N-representability conditions beyond T1 and T2: 5 electrons in 5 orbitals of the radical N#C[CH]O with its N–C2–C3 angle at 160°

The radical C₂H₂NO (SMILES N#C[CH]O, with its heavy atoms numbered from the left), with its N–C2–C3 angle set to 160°. It lies in the xy plane. Bond lengths in Å: N–C2 1.16; C2–C3 1.37. We keep 5 electrons in 5 atom-centred combinations of ROHF/6-31G orbitals of the doublet, and freeze the other 24. They are 1 = pz(N), 2 = pz(C2), 3 = p(N), 4 = p(C2), 5 = pz(C3).

H = Σ h_pq E_pq + ½ Σ (pq|rs)(E_pq E_rs − δ_qr E_ps), where E_pq = a_p†a_q + b_p†b_q, and a and b annihilate up and down electrons. Our bounds are for this finite model, defined by these rounded integrals, with h_pq = h_qp, (pq|rs) = (qp|rs) = (rs|pq) and all others zero. All energies are in millihartree.
h11 = −2064, h22 = −2002, h33 = −2068, h44 = −2002, h55 = −1345, h12 = −177, h15 = −5, h25 = −125, h34 = −174
(11|11) = 730, (11|22) = 372, (11|33) = 661, (11|44) = 360, (11|55) = 199, (22|22) = 653, (22|33) = 365, (22|44) = 577, (22|55) = 319, (33|33) = 744, (33|44) = 371, (33|55) = 200, (44|44) = 645, (44|55) = 308, (55|55) = 567
(12|12) = 6, (13|13) = 38, (14|14) = 1, (15|15) = 2, (23|23) = 1, (24|24) = 36, (25|25) = 4, (34|34) = 6, (45|45) = 1
(11|12) = −12, (11|15) = 20, (11|25) = −9, (11|34) = −15, (22|12) = −8, (22|15) = 5, (22|25) = −7, (22|34) = −10, (33|12) = −12, (33|15) = 18, (33|25) = −8, (33|34) = −17, (44|12) = −8, (44|15) = 5, (44|25) = −7, (44|34) = −11, (55|12) = −7, (55|15) = 7, (55|25) = −4, (55|34) = −5
(12|15) = −1, (12|34) = 4, (13|14) = −1, (13|23) = −1, (13|24) = 5, (13|35) = 1, (14|23) = 1, (15|25) = −1, (15|34) = −1, (24|45) = −1

We want a narrow window on the energy E of the lowest doublet. What should we reach for if even the three-index conditions T1 and T2 aren't enough? The variational 2-RDM (two-electron reduced density matrix) lower bound, or bootstrap, is a semidefinite program. Its unknowns are the one- and two-body moments (expectation values), and it minimizes ⟨H⟩ under conditions that the true state meets. The moments that it finds, the minimizer, need not be those of any state. They can be taken real, and averaged over spin rotations and the changes of orbitals' signs that leave H unchanged. For an open shell, averaging over rotations makes the program smaller but the bound weaker. We start with the sum rules ⟨N⟩ = 5, ⟨E_pq N⟩ = 5⟨E_pq⟩ and ⟨S²⟩ = ¾, and with ⟨O†O⟩ ≥ 0 for every O that removes two electrons (the P condition), adds two (Q) or moves one (G). Once we have added the three-index conditions, we set a target for the gap. At each step we try several further conditions, and keep the cheapest that meets the target, or else the cheapest that gains at least two thirds as much as the best.

For orbital 1, say, n1 = E11, q1 = n1 − 1, S1 is its spin, and s1 projects on single occupation. A configuration lists the number of electrons in each orbital. The upper bound comes from a trial state, here the lowest doublet eigenvector, at −6461.971. Its main configurations, with their weights rounded down, are 11111 36.8%, 20111 10.6%, 11201 10.4%, 11021 8.2%, 02111 6.6%, 20021 5.9%. Numbers are computed in floating point unless they are called proved. Proved bounds are rounded outwards. Unproved energies and gains can be off by 1 in their last digit, as we round them so that they add up. Working uses the printed numbers, an expectation value given without working uses the unrounded moments, and a 0 may be a small number rounded.

P, Q and G give −6471.679, which leaves a gap of 9.708. We show a few of the moments, rounded, in units of 10⁻⁴. We mostly pick ones that differ a lot from the trial state's, or that a test below depends on.
moment | meaning | trial state | minimizer
S1·S5 | spin correlation of pz(N) and pz(C3) | 1039 | 1303
S2·S3 | spin correlation of pz(C2) and p(N) | −266 | −365
S2·S5 | spin correlation of pz(C2) and pz(C3) | −1440 | −2219
S3·S5 | spin correlation of p(N) and pz(C3) | 140 | 237
S4·S5 | spin correlation of p(C2) and pz(C3) | −139 | 51
E52 | an electron from pz(C2) to pz(C3) | 4404 | 4764
E42² | a pair from pz(C2) to p(C2) | −165 | −360
Against the trial state, the minimizer changes the terms of H that move no electrons by −13.74. Among the others, it saves most on moving an electron from pz(C2) to pz(C3) (−11.05).

Erdahl's T1 condition is ⟨O†O + OO†⟩ ≥ 0 for any sum O of products of three annihilators. The three-body terms cancel. T2 is like T1, but for products of a creator followed by two annihilators. The negative eigenvalues of the whole T1 matrix, over spin orbitals, add up to −2405 in those units, with most weight on products of the orbitals 125 (21%), 345 (15%), 235 (9%) and 145 (7%). Those of T2 add up to −10475, led by 2†12 (6%), 2†25 (5%), 1†12 (5%) and 1†23 (4%).

To find the numbered tests, we scan thousands of simple inequalities at the minimizer, and pick a few that it breaks, favouring short ones with a large estimated gain.

(1) An odd number of electrons in p(N), p(C2) and pz(C3) leaves a net spin. With Y = q3 + q4 + q5 and T = S3 + S4 − S5, Y + 2Tz is odd, so its square is at least 1, and averaging over rotations gives 3Y² + 4T² ≥ 3.
⟨Y²⟩ = ⟨3 − s3 − s4 − s5 + 2 q3q4 + 2 q3q5 + 2 q4q5⟩ = 30000 − 6438 − 6439 − 8586 + 2(−3559) + 2(49) + 2(−52) = 1413
⟨T²⟩ = ⟨¾ s3 + ¾ s4 + ¾ s5 + 2 S3·S4 − 2 S3·S5 − 2 S4·S5⟩ = ¾(6438) + ¾(6439) + ¾(8586) + 2(−4790) − 2(237) − 2(51) ≈ 5941
⟨3Y² + 4T² − 3⟩ = 3(1413) + 4(5941) − 30000 = −1997, which is impossible. The trial state gives 312.

(2) Let T = S3 + S4, the spin of p(N) and p(C2), and R = S − T. They must couple to spin ½, so T·S = ½(S² + T² − R²) is 0 if T² = 0, and otherwise has these ranges: T² = ¾, −¼ to ¾; T² = 2, −½ to 1. So T² − T·S ≥ 0.
⟨T·R⟩ = ⟨S1·S3 + S2·S3 + S3·S5 + S1·S4 + S2·S4 + S4·S5⟩ = 321 + (−365) + 237 + (−278) + 323 + 51 = 289
With T·S = T² + T·R, ⟨T² − T·S⟩ = ⟨−T·R⟩ = −289, which is impossible. The trial state gives 51.

T2′ extends T2 by letting each of its two squares add its own single annihilators, on any of the same orbitals, to O.
Adding all of T1, which costs 875, leaves 2.540. Adding all of T2′ as well, which costs 10455, leaves 0.911.

Step 1. Together they give −6462.882, which leaves a gap of 0.911. We set a target of 0.05.
moment | meaning | trial state | minimizer
q1q4 | excess electrons in pz(N) times excess electrons in p(C2) | 949 | 983
q3q4 | excess electrons in p(N) times excess electrons in p(C2) | −3639 | −3621
S1·S4 | spin correlation of pz(N) and p(C2) | −321 | −335
S2·S3 | spin correlation of pz(C2) and p(N) | −266 | −275
E21E43 | electrons from pz(N) to pz(C2) and from p(N) to p(C2) | 6238 | 6156
Against the trial state, the minimizer changes the terms of H that move no electrons by −2.63. Among the others, it saves most on moving two electrons from pz(N) and p(N) to pz(C2) and p(C2) (−0.05).

(3) Let F be the part of H on pz(N), p(N) and p(C2), with the mean field of electrons outside (1 in orbital 2, 1 in orbital 5), which makes h11 = −1497, h33 = −1503.5, h44 = −1135.5, h13 = 0, h14 = 0 and h34 = −189.
Diagonalizing it for each number of electrons and spin that can occur there, and rounding down to eighths, shows that F is at least: (0, 0) 0, (1, ½) −1583.375, (2, 0) −2597.875, (2, 1) −2535.125, (3, ½) −3063, (3, 3/2) −2789, (4, 0) −2884, (4, 1) −2765.125, (5, ½) −2074.625, (6, 0) −675.
With X = n1 + n3 + n4 − 3 and T = S1 + S3 + S4, it follows that F ≥ L = −3030 − 143 X + 289 X² − 44 T². This is a subsystem constraint.
As plain numbers, the minimizer has ⟨F⟩ = −2964.81, ⟨X⟩ = 0.092, ⟨X²⟩ = 0.3461 and ⟨T²⟩ = 0.4909, so ⟨F − L⟩ = −2964.81 + 3030 + 143(0.092) − 289(0.3461) + 44(0.4909) ≈ −0.08, which is impossible. The trial state gives 0.5.

We can ask that a few orbitals have a positive reduced density matrix, with only the electron numbers and spins that the other orbitals can complete. Its higher moments are new unknowns, shared with any other condition on those orbitals. Three-positivity is ⟨O†O⟩ ≥ 0 for every O with terms of degree one and three, with the three-body moments as new unknowns.
A condition's cost is its number of Lagrange multipliers: one for an equation or inequality, and r(r + 1)/2 for each spin block with r rows, which makes 1000 for P, Q and G. Its least eigenvalue is that of its matrix at the current minimizer, in the moments' units, with a row for each distinct product of operators. Its gain is the rise in the bound when we add it and solve again. A density matrix has a row for each allowed state. Higher moments are chosen to make the least eigenvalue as large as possible, even where kept conditions share them.
To search for good orbitals for a type and size of condition, we find its least eigenvalue on up to 20 sets, and try those where it is lowest. Other candidates may just take the orbitals of a numbered test.
condition | cost | least eigenvalue | gain
density matrix of {1,3,4} | 103 | −0.47 | 0.264
density matrix of {1,2,3,4} | 750 | −0.31 | 0.770
density matrix of {1,3,4,5} | 750 | −0.20 | 0.464
density matrix of {2,3,4,5} | 750 | −0.20 | 0.412
density matrices of all triples | 1030 | −0.47 | 0.327
three-positivity on {1,2,3,4} | 5732 | −6.7 | 0.630
We keep the density matrix of {1,2,3,4}, and the gap falls to 0.141.

Step 2. The unit is now 10⁻⁵.
moment | meaning | trial state | minimizer
S2·S5 | spin correlation of pz(C2) and pz(C3) | −14396 | −14493
S3·S5 | spin correlation of p(N) and pz(C3) | 1397 | 1320
S4·S5 | spin correlation of p(C2) and pz(C3) | −1390 | −1307
E51 | an electron from pz(N) to pz(C3) | −5010 | −5037
E52 | an electron from pz(C2) to pz(C3) | 44042 | 44106

The Brillouin conditions are ⟨[H, E_pq]⟩ = 0, which holds in any eigenstate.
condition | cost | least eigenvalue | gain
Brillouin conditions | 10 | – | 0.000
density matrix of {1,2,5} | 103 | −1.2 | 0.064
density matrix of {1,2,3,5} | 750 | −0.51 | 0.129
density matrix of {1,2,4,5} | 750 | −0.52 | 0.128
density matrix of {2,3,4,5} | 750 | −0.43 | 0.075
three-positivity on {1,2,3,4} | 5732 | 0.22 | 0.000
three-positivity on {1,2,4,5} | 5732 | −9.2 | 0.084
The last addition has cut the gain of three-positivity on {1,2,3,4} from 0.630 to 0.000. We keep the density matrix of {1,2,3,5}, and the gap falls to 0.012.

These two additions cost 1500, and meet the target. Leaving out each addition in turn would lose 0.493 and 0.129. With our additions but without T2′, the gap would be 0.023. For the member of the multiplet with Sz = S, which S₊ annihilates, instead of the average over rotations, P, Q, G, T1 and T2′ alone would leave 0.632.

For the conditions that we kept, the Lagrange multipliers write H as a constant plus terms with nonnegative expectation values (a sum-of-squares certificate, too long to print). Rounding them and the trial state, checking in exact arithmetic and rounding the result outwards proves −6461.983 ≤ E ≤ −6461.971.
Evaluating the certificate in the trial state shows where the remaining gap is, rounded so as to add up: 0.001 in all of T1 and 0.011 in all of T2′. The other conditions have under 0.001 each.